# A lower bound from separate bonds, with squares for the couplings between them: one C–C σ and one π bond and one lone pair of the molecule CC#CS

The molecule C₃H₄S (SMILES CC#CS, with its heavy atoms numbered from the left). Bond lengths in Å: C2–C3 1.20. We keep 6 electrons in 5 atom-centred combinations of RHF/6-31G orbitals, and freeze the other 32. They are 1 = sp(C2→C3), 2 = sp(C3→C2), 3 = p(C2), 4 = p(C3), 5 = p(S). Only the Coulomb integrals (pp|qq) and the larger exchange integrals (pq|pq) are kept, and the mean field of the others is included in h.

H = Σ h_pq E_pq + ½ Σ (pq|rs) (E_pq E_rs − δ_qr E_ps), where E_pq = a†_p↑ a_q↑ + a†_p↓ a_q↓. It is defined by these rounded integrals, in millihartree, with h_pq = h_qp and (pq|rs) = (qp|rs) = (rs|pq). Any others are zero.
h11 = −2389, h22 = −2476, h33 = −2123, h44 = −2330, h55 = −1735, h12 = −831, h34 = −197, h35 = 26, h45 = −106
(11|11) = 879, (11|22) = 601, (11|33) = 658, (11|44) = 443, (11|55) = 194, (22|22) = 874, (22|33) = 443, (22|44) = 655, (22|55) = 243, (33|33) = 642, (33|44) = 357, (33|55) = 171, (44|44) = 639, (44|55) = 271, (55|55) = 480
(13|13) = 93, (24|24) = 95

Proved bounds are rounded outwards, the gaps between them come from the printed numbers, and a number after “at most” is rounded up. Means, estimates and other approximate numbers below are rounded one at a time, so a list of them can miss its exact total in the last digit, and one that shows as zero may just be small. The bounds and gains that are used to compare choices come from unrounded coefficients, so a proof with rounded ones can differ from them. Choices that are combined are tuned again together, so their gains do not simply add.

The aim is to bound the lowest energy E of 6 electrons from below, while solving nothing larger than two orbitals. Write E12 for E_pq with p = 1 and q = 2, n1 = E11, T12 = E12 + E21, d1 = n1 (n1 − 1)/2 for double occupation, and |X|² = X†X.

An exchange integral K = (pq|pq) contributes −½ K n_p n_q − 2K S_p·S_q + K P_pq to H, where S_p is the spin in orbital p and P_pq = (E_pq² + E_qp²)/2 moves a pair. Between fragments, count its first term as part of the Coulomb repulsion.

## Choosing the fragments

Keep together pairs of orbitals that form bonds in the Hartree–Fock state, and give each fragment the number of electrons that it has there, rounded:
A: orbitals 1 and 2, joined by h12 = −831, with two electrons
B: orbitals 3 and 4, joined by h34 = −197, with two electrons
C: orbital 5, with two electrons
Solving each bond in the mean field of the rest gives occupations near m = (1, 1, 1, 1, 2). The potential that these put on each orbital from the other fragments is (1442.5, 1536.5, 1396.5, 1592.5, 879). Measure each fragment's excess of electrons Q, and each bond's dipole D, from them:
QA = n1 + n2 − 2, QB = n3 + n4 − 2, QC = n5 − 2
DA = (n1 − n2)/2, DB = (n3 − n4)/2

Then, with the mean field's double counting as the constant,
H = −3863 + HA + HB + HC + W + 26 T35 − 106 T45 − 186 S1·S3 + 93 P13 − 190 S2·S4 + 95 P24
HA = −946.5 n1 − 939.5 n2 + 879 d1 + 874 d2 + 601 n1 n2 − 831 T12
HB = −726.5 n3 − 737.5 n4 + 642 d3 + 639 d4 + 357 n3 n4 − 197 T34
HC = −856 n5 + 480 d5
W = 526.25 QA QB + 218.5 QA QC + 2 QA DB + 221 QB QC + 2 QB DA − 49 QC DA − 100 QC DB + 333 DA DB

## A trial state

Each bond's lowest singlet comes from a 3 × 3 matrix. With the electrons created in the order of their orbitals, up before down, the fragments' states are close to
φA = 46|20⟩ + 50|↑↓⟩ − 50|↓↑⟩ + 46|02⟩, with ⟨HA⟩ ≈ −2814.9 and ⟨DA²⟩ ≈ 0.46
φB = 34|20⟩ + 50|↑↓⟩ − 50|↓↑⟩ + 36|02⟩, with ⟨HB⟩ ≈ −1384.1 and ⟨DB²⟩ ≈ 0.33
φC = |2⟩, with ⟨HC⟩ ≈ −1232.0
From the unrounded means, their product Φ has an energy of about −9294.0. Mixing in a little of what the couplings do to it, in amounts that are tuned numerically with the whole of H, gives
ψ = (1 − 0.13 DA DB − 0.06 E35 + 0.18 E45) Φ
and summing exactly over its determinants shows that E ≤ −9332.6.

## A first bound

Each T lies between −2 and 2, so the hops between fragments contribute at least −264. Each P_pq − 2 S_p·S_q is at least −1, as its two parts act on different occupations, so the exchange contributes at least −188. W has only cross terms, and since 2xy ≥ −x² − y², it becomes a sum of squares once enough of each Q² and D² is added. What is added is subtracted from that fragment's Hamiltonian. The amounts are tuned numerically. A Q² costs nothing so long as the fragment still prefers its own number of electrons, but a D² costs its mean value, so the tuning keeps those small.

Completing squares exactly, with the last Q eliminated, confirms that
W + 338 QA² + 244 QB² + 365 QC² + 157 DA² + 179 DB² ≥ 0.
Subtract from each fragment's Hamiltonian all the terms that were added for it to complete squares, and also μQ, with μ = 120, which changes nothing as the Q add up to zero. Its lowest levels with each number of electrons, rounded down, are then these.

| fragment | 0 | 1 | 2 | 3 | 4 |
| --- | --- | --- | --- | --- | --- |
| A | −1112.0 | −2031.3 | −2888.9 | −2078.8 | −1207.0 |
| B | −736.0 | −1097.9 | −1452.4 | −1447.4 | −1435.0 |
| C | −1220.0 | −1101.0 | −1232.0 | none | none |

Adding the lowest of each gives E ≥ −3863 − 264 − 188 − 2888.9 − 1452.4 − 1232 = −9888.3.

The lower bound is at most 555.7 below the upper bound. Evaluating each nonnegative part in ψ shows where that slack lies.

| part | slack |
| --- | --- |
| the bound on the hops | 206.0 |
| the bound on the exchange | 188.0 |
| the quadratic form | 138.2 |
| fragment A, above its lowest level | 6.1 |
| fragment B, above its lowest level | 10.4 |
| fragment C, above its lowest level | 6.9 |
| rounding of the total and of the rows above | 0.1 |

## What to improve

The couplings lower the energy from Φ to ψ by only about 38.6, as they act at second order, while this bound pays for them at first order. The cure is to use squares whose large part gives zero on Φ.

For the hops, it may help to use each bond's bonding and antibonding orbitals, which are nearly full and nearly empty unless the bond is stretched. Name them after the bond, with a star for antibonding. Before normalizing, simple ones are
A = (1, 1) and A* = (1, −1) on orbitals 1 and 2, with ⟨nA*⟩ ≈ 0.00 in φA
B = (1, 1) and B* = (1, −1) on orbitals 3 and 4, with ⟨nB*⟩ ≈ 0.06 in φB
Between the normalized orbitals, the hops are
−(80/√2) T(B, 5) + (132/√2) T(B*, 5)

With the best coefficients, better squares would gain this much (computed, not proved).

| better squares for | gain |
| --- | --- |
| the hops as they stand | 224.8 |
| the hops in terms of bonding and antibonding orbitals | 222.0 |
| the exchange | 166.1 |
| the dipoles | 128.4 |

Combined with the exchange and the dipoles, the two ways of treating the hops would gain about 517.2 and 509.2 in all, when tuned together. Treat the hops as they stand, the exchange and the dipoles.

Besides rounding, two things can make a proof fall short: its tuning leaves safety margins, and it doesn't split a coupling between two fragments if either unrounded part would be under a fifth of it.

## Squares for the charge transfer

Let [Q > 0] and [Q < 0] project on too many and too few electrons in the fragment of orbital p. Removing an electron from p either starts from Q > 0 or ends at Q < 0, so, summing over spin,
|α a_p [Q > 0] + τ a_q|²/α + |α′ a_p† [Q < 0] − τ a_q†|²/α′ = τ T_pq + α n_p [Q > 0] + (τ²/α) n_q + α′ (2 − n_p) [Q < 0] + (τ²/α′)(2 − n_q).
The terms with α and α′ act only on ionized fragments, whose levels have room to come down. A hop's coefficient can be split into a part τ for each of its ends, to use the room in both fragments. With tuned values, and rounding up,
26 T35 + 72(2 − n5) [QC < 0] + 9.4(2 − n3) ≥ 0
−106 T45 + 365(2 − n5) [QC < 0] + 30.8(2 − n4) ≥ 0

## Squares for the exchange

The spin S_p of one orbital in a bond turns the bond's singlet into its triplet. So does the anti-Hermitian spin current S_pq − S_qp, where S_pq = ½ a_p† σ a_q with σ the Pauli matrices. A combination Y of the two annihilates the singlet if, apart from its sign, the current's coefficient is the covalent amplitude divided by the sum of the ionic ones. Rounding that gives
Y1 = S1 − 0.54(S12 − S21)
Y2 = S2 + 0.54(S12 − S21)

For a spin S_r in another fragment, summing over components, |α Y_p + ½ τ S_r|²/α = τ S_p·S_r + α |Y_p|² + (τ²/4α) S_r², and α can grow until an excited level of p's fragment comes down to its ground state. With tuned values, and rounding up,
−186 S1·S3 + 686|Y1|² + 12.7 S3² ≥ 0
−190 S2·S4 + 620|Y2|² + 14.6 S4² ≥ 0

Removing a pair from orbital p, with b_p = a_p↓ a_p↑, either starts from Q > 0 in its fragment or ends at Q < −1. With brackets for the projectors on these, and e_p = 1 − n_p + d_p for an empty orbital, the squares |α b_p [Q > 0] + τ b_q|²/α + |α′ b_p† [Q < −1] + τ b_q†|²/α′ give, after rounding up,
93 P13 + 689 d1 [QA > 0] + 12.6 d3 + 656 e1 [QA < −1] + 13.2 e3 ≥ 0
95 P24 + 625 d2 [QA > 0] + 14.5 d4 + 1238 e2 [QA < −1] + 7.3 e4 ≥ 0

## Squares for the dispersion

Give half of each product of two dipoles to each of its bonds. The terms of W with a dipole are then Σ D V, where the fields are
VA = 2 QB − 49 QC + 166.5 DB
VB = 2 QA − 100 QC + 166.5 DA
D doesn't vanish on a bond's state φ, but the anti-Hermitian current E_pq − E_qp excites φ in nearly the same way. So R = D + y (E_pq − E_qp) nearly annihilates it, when y minimizes the length of Rφ:
RA = DA − 0.46(E12 − E21), with ⟨|RA|²⟩ ≈ 0.000 in φA
RB = DB − 0.35(E34 − E43), with ⟨|RB|²⟩ ≈ 0.000 in φB
The current drops out of the cross term of the square w |R + V/2w|² = w |R|² + D V + V²/4w, because it commutes with V. That replaces D V by −V²/4w, a polarization energy, and subtracts w |R|² from the bond's Hamiltonian. So w can grow until that brings one of the bond's other levels down to φ. Tuning all the coefficients together gives w = 594 for A and w = 351 for B. What is left of W is its terms with two Q, which we call W′.

## The improved bound

Completing squares exactly, with the last Q eliminated, confirms that
W′ − VA²/2376 − VB²/1404 + 263 QA² + 264 QB² + QC² + 25 DA² + 14 DB² ≥ 0.
Subtract from each fragment's Hamiltonian all the terms that were added for it to complete squares, and also μQ, with μ = 66, which changes nothing as the Q add up to zero. Its lowest levels with each number of electrons, rounded down, are then these.

| fragment | 0 | 1 | 2 | 3 | 4 |
| --- | --- | --- | --- | --- | --- |
| A | −2814.0 | −2236.2 | −2826.9 | −2822.3 | −2113.0 |
| B | −1024.9 | −1219.3 | −1451.0 | −1423.9 | −1434.1 |
| C | −746.0 | −1228.0 | −1232.0 | none | none |

Adding the lowest of each gives E ≥ −3863 − 2826.9 − 1451 − 1232 = −9372.9.

The lower bound is at most 40.3 below the upper bound. Evaluating each nonnegative part in ψ shows where that slack lies.

| part | slack |
| --- | --- |
| the squares for T35 | 1.9 |
| the squares for T45 | 1.8 |
| the squares for S1·S3 | 6.4 |
| the squares for P13 | 4.3 |
| the squares for S2·S4 | 7.2 |
| the squares for P24 | 3.9 |
| the square with RA | 0.3 |
| the square with RB | 4.7 |
| the quadratic form | 5.1 |
| fragment A, above its lowest level | 2.1 |
| fragment B, above its lowest level | 2.3 |
| fragment C, above its lowest level | 0.2 |
| rounding of the total and of the rows above | 0.1 |

## Result

So −9372.9 ≤ E ≤ −9332.6 is proved for this Hamiltonian. The window is 40.3 millihartree wide. Diagonalizing in floating point gives E ≈ −9340.4, which isn't part of the proof.

# The same method for 4 electrons in 5 orbitals of methylborane with its B–H7 bond stretched to 2.00 Å

Methylborane (CH₅B, SMILES CB), with its B–H7 bond stretched from 1.17 to 2.00 Å. Bond lengths in Å: C–H4 1.09. We keep 4 electrons in 5 atom-centred combinations of RHF/6-31G orbitals, and freeze the other 12. They are 1 = sp(C→H4), 2 = s(H4), 3 = sp(B→H7), 4 = s(H7), 5 = p(B). Only the Coulomb integrals (pp|qq) and the larger exchange integrals (pq|pq) are kept, and the mean field of the others is included in h. Off-diagonal elements of h that are smaller than 20 millihartree are dropped.

H = Σ h_pq E_pq + ½ Σ (pq|rs) (E_pq E_rs − δ_qr E_ps), where E_pq = a†_p↑ a_q↑ + a†_p↓ a_q↓. It is defined by these rounded integrals, in units of 10 millihartree, with h_pq = h_qp and (pq|rs) = (qp|rs) = (rs|pq). Any others are zero.
h11 = −136, h22 = −119, h33 = −113, h44 = −110, h55 = −105, h12 = −39, h15 = 10, h34 = −14
(11|11) = 78, (11|22) = 48, (11|33) = 27, (11|44) = 17, (11|55) = 28, (22|22) = 82, (22|33) = 21, (22|44) = 15, (22|55) = 23, (33|33) = 56, (33|44) = 32, (33|55) = 45, (44|44) = 67, (44|55) = 24, (55|55) = 49
(35|35) = 4

The aim is to bound the lowest energy E of 4 electrons from below, while solving nothing larger than two orbitals.

## Choosing the fragments

Keep together pairs of orbitals that form bonds in the Hartree–Fock state, and give each fragment the number of electrons that it has there, rounded:
A: orbitals 1 and 2, joined by h12 = −39, with two electrons
B: orbitals 3 and 4, joined by h34 = −14, with two electrons
C: orbital 5, with no electrons
Solving each bond in the mean field of the rest gives occupations near m = (1.1, 0.9, 0.9, 1.1, 0). The potential that these put on each orbital from the other fragments is (43, 35.4, 48.6, 32.2, 116.6). Measure each fragment's excess of electrons Q, and each bond's dipole D, from them:
QA = n1 + n2 − 2, QB = n3 + n4 − 2, QC = n5
DA = (n1 − n2)/2 − 0.1, DB = (n3 − n4)/2 + 0.1

Then, with the mean field's double counting as the constant,
H = −79.16 + HA + HB + HC + W + 10 T15 − 8 S3·S5 + 4 P35
HA = −93 n1 − 83.6 n2 + 78 d1 + 82 d2 + 48 n1 n2 − 39 T12
HB = −64.4 n3 − 77.8 n4 + 56 d3 + 67 d4 + 32 n3 n4 − 14 T34
HC = 11.6 n5 + 49 d5
W = 20 QA QB + 25.5 QA QC + 8 QA DB + 33.5 QB QC + 4 QB DA + 5 QC DA + 19 QC DB + 4 DA DB

## A trial state

Each bond's lowest singlet comes from a 3 × 3 matrix. With the electrons created in the order of their orbitals, up before down, the fragments' states are close to
φA = 46|20⟩ + 50|↑↓⟩ − 50|↓↑⟩ + 36|02⟩, with ⟨HA⟩ ≈ −192.77 and ⟨DA²⟩ ≈ 0.40
φB = 26|20⟩ + 50|↑↓⟩ − 50|↓↑⟩ + 36|02⟩, with ⟨HB⟩ ≈ −127.46 and ⟨DB²⟩ ≈ 0.28
φC = |0⟩, with ⟨HC⟩ ≈ 0.00
From the unrounded means, their product Φ has an energy of about −399.38. Mixing in a little of what the couplings do to it, in amounts that are tuned numerically with the whole of H, gives
ψ = (1 − 0.13 E51 − 0.06 E52) Φ
and summing exactly over its determinants shows that E ≤ −401.43.

## A first bound

Each T lies between −2 and 2, so the hops between fragments contribute at least −20. Each P_pq − 2 S_p·S_q is at least −1, as its two parts act on different occupations, so the exchange contributes at least −4.

Completing squares exactly, with the last Q eliminated, confirms that
W + 6.3 QA² + 25.4 QB² + 24.4 QC² + 1.6 DA² + 7.6 DB² ≥ 0.
Subtract from each fragment's Hamiltonian all the terms that were added for it to complete squares, and also μQ, with μ = −13, which changes nothing as the Q add up to zero. Its lowest levels with each number of electrons, rounded down, are then these.

| fragment | 0 | 1 | 2 | 3 | 4 |
| --- | --- | --- | --- | --- | --- |
| A | −51.22 | −147.28 | −193.41 | −122.17 | −0.42 |
| B | −127.68 | −126.69 | −129.71 | −116.19 | −109.08 |
| C | 0.00 | 0.20 | 0.60 | none | none |

Adding the lowest of each gives E ≥ −79.16 − 20 − 4 − 193.41 − 129.71 = −426.28.

The lower bound is at most 24.85 below the upper bound.

| part | slack |
| --- | --- |
| the bound on the hops | 16.12 |
| the bound on the exchange | 4.00 |
| the quadratic form | 2.89 |
| fragment A, above its lowest level | 1.66 |
| fragment B, above its lowest level | 0.16 |
| fragment C, above its lowest level | 0.01 |
| rounding of the total and of the rows above | 0.01 |

## What to improve

The couplings lower the energy from Φ to ψ by only about 2.05, as they act at second order, while this bound pays for them at first order.

For the hops, it may help to use each bond's bonding and antibonding orbitals, which are nearly full and nearly empty unless the bond is stretched. Before normalizing, simple ones are
A = (1, 1) and A* = (1, −1) on orbitals 1 and 2, with ⟨nA*⟩ ≈ 0.03 in φA
B = (1, 1) and B* = (1, −1) on orbitals 3 and 4, with ⟨nB*⟩ ≈ 0.11 in φB
Between the normalized orbitals, the hops are
(10/√2) T(A, 5) + (10/√2) T(A*, 5)

With the best coefficients, better squares would gain this much (computed, not proved).

| better squares for | gain |
| --- | --- |
| the hops as they stand | 14.56 |
| the hops in terms of bonding and antibonding orbitals | 17.07 |
| the exchange | 3.54 |
| the dipoles | 2.66 |

Combined with the exchange and the dipoles, the two ways of treating the hops would gain about 22.05 and 23.80 in all, when tuned together. Treat the hops in terms of bonding and antibonding orbitals, the exchange and the dipoles.

## Squares for the hops that Pauli's principle blocks

A hop τ T between two nearly full orbitals p and q can hardly act. Summing over spin, |α a_p† − τ a_q†|²/α = τ T_pq + α (2 − n_p) + (τ²/α)(2 − n_q), in which both new terms nearly vanish on Φ. Between two nearly empty orbitals, use |α a_p + τ a_q|²/α in the same way. With α tuned, and rounding up,
(10/√2) T(A*, 5) + 8.99 nA* + 5.57 n5 ≥ 0

## Squares for the charge transfer

With tuned values, and rounding up,
(10/√2) T(A, 5) + 32.9 nA [QA > 0] + 1.52 n5 + 40(2 − nA) [QA < 0] + 1.25(2 − n5) ≥ 0

## Squares for the exchange

The spin S_p of one orbital in a bond turns the bond's singlet into its triplet. So does the anti-Hermitian spin current S_pq − S_qp, where S_pq = ½ a_p† σ a_q with σ the Pauli matrices. A combination Y of the two annihilates the singlet if, apart from its sign, the current's coefficient is the covalent amplitude divided by the sum of the ionic ones. Rounding that gives
Y3 = S3 − 0.81(S34 − S43)

The spin of a filled or empty orbital gives zero on Φ as it is, so there Y_p = S_p. With tuned values, and rounding up,
−8 S3·S5 + 7.5|Y3|² + 2.14 S5² ≥ 0

Removing a pair from orbital p, with b_p = a_p↓ a_p↑, either starts from Q > 0 in its fragment or ends at Q < −1. With brackets for the projectors on these, and e_p = 1 − n_p + d_p for an empty orbital, the squares |α b_p [Q > 0] + τ b_q|²/α + |α′ b_p† [Q < −1] + τ b_q†|²/α′ give
4 P35 + 9.09 d5 [QC > 0] + 1.77 d3 ≥ 0

## Squares for the dispersion

The terms of W with a dipole are then Σ D V, where the fields are
VA = 4 QB + 5 QC + 2 DB
VB = 8 QA + 19 QC + 2 DA
D doesn't vanish on a bond's state φ, but the anti-Hermitian current E_pq − E_qp excites φ in nearly the same way. So R = D + y (E_pq − E_qp) nearly annihilates it, when y minimizes the length of Rφ:
RA = DA − 0.41(E12 − E21), with ⟨|RA|²⟩ ≈ 0.000 in φA
RB = DB − 0.31(E34 − E43), with ⟨|RB|²⟩ ≈ 0.002 in φB
Tuning all the coefficients together gives w = 22.8 for A and w = 27.7 for B.

## The improved bound

Completing squares exactly, with the last Q eliminated, confirms that
W′ − VA²/91.2 − VB²/110.8 + 6.6 QA² + 21 QB² + 21.2 QC² + 0.2 DA² + 0.2 DB² ≥ 0.
Subtract from each fragment's Hamiltonian all the terms that were added for it to complete squares, and also μQ, with μ = −17.4, which changes nothing as the Q add up to zero. Its lowest levels with each number of electrons, rounded down, are then these.

| fragment | 0 | 1 | 2 | 3 | 4 |
| --- | --- | --- | --- | --- | --- |
| A | −141.43 | −192.30 | −193.12 | −192.59 | −76.81 |
| B | −119.08 | −127.32 | −127.75 | −109.63 | −84.65 |
| C | −2.50 | −2.15 | −1.07 | none | none |

Adding the lowest of each gives E ≥ −79.16 − 193.12 − 127.75 − 2.5 = −402.53.

The lower bound is at most 1.10 below the upper bound.

| part | slack |
| --- | --- |
| the squares for T(A, 5) | 0.25 |
| the squares for T(A*, 5) | 0.22 |
| the squares for S3·S5 | 0.06 |
| the squares for P35 | 0.17 |
| the square with RA | 0.03 |
| the square with RB | 0.12 |
| the quadratic form | 0.14 |
| fragment A, above its lowest level | 0.08 |
| fragment B, above its lowest level | 0.01 |
| fragment C, above its lowest level | 0.01 |
| rounding of the total and of the rows above | 0.01 |

## Result

So −402.53 ≤ E ≤ −401.43 is proved for this Hamiltonian. The window is 1.10 wide (about 11 millihartree). Diagonalizing in floating point gives E ≈ −401.53, which isn't part of the proof.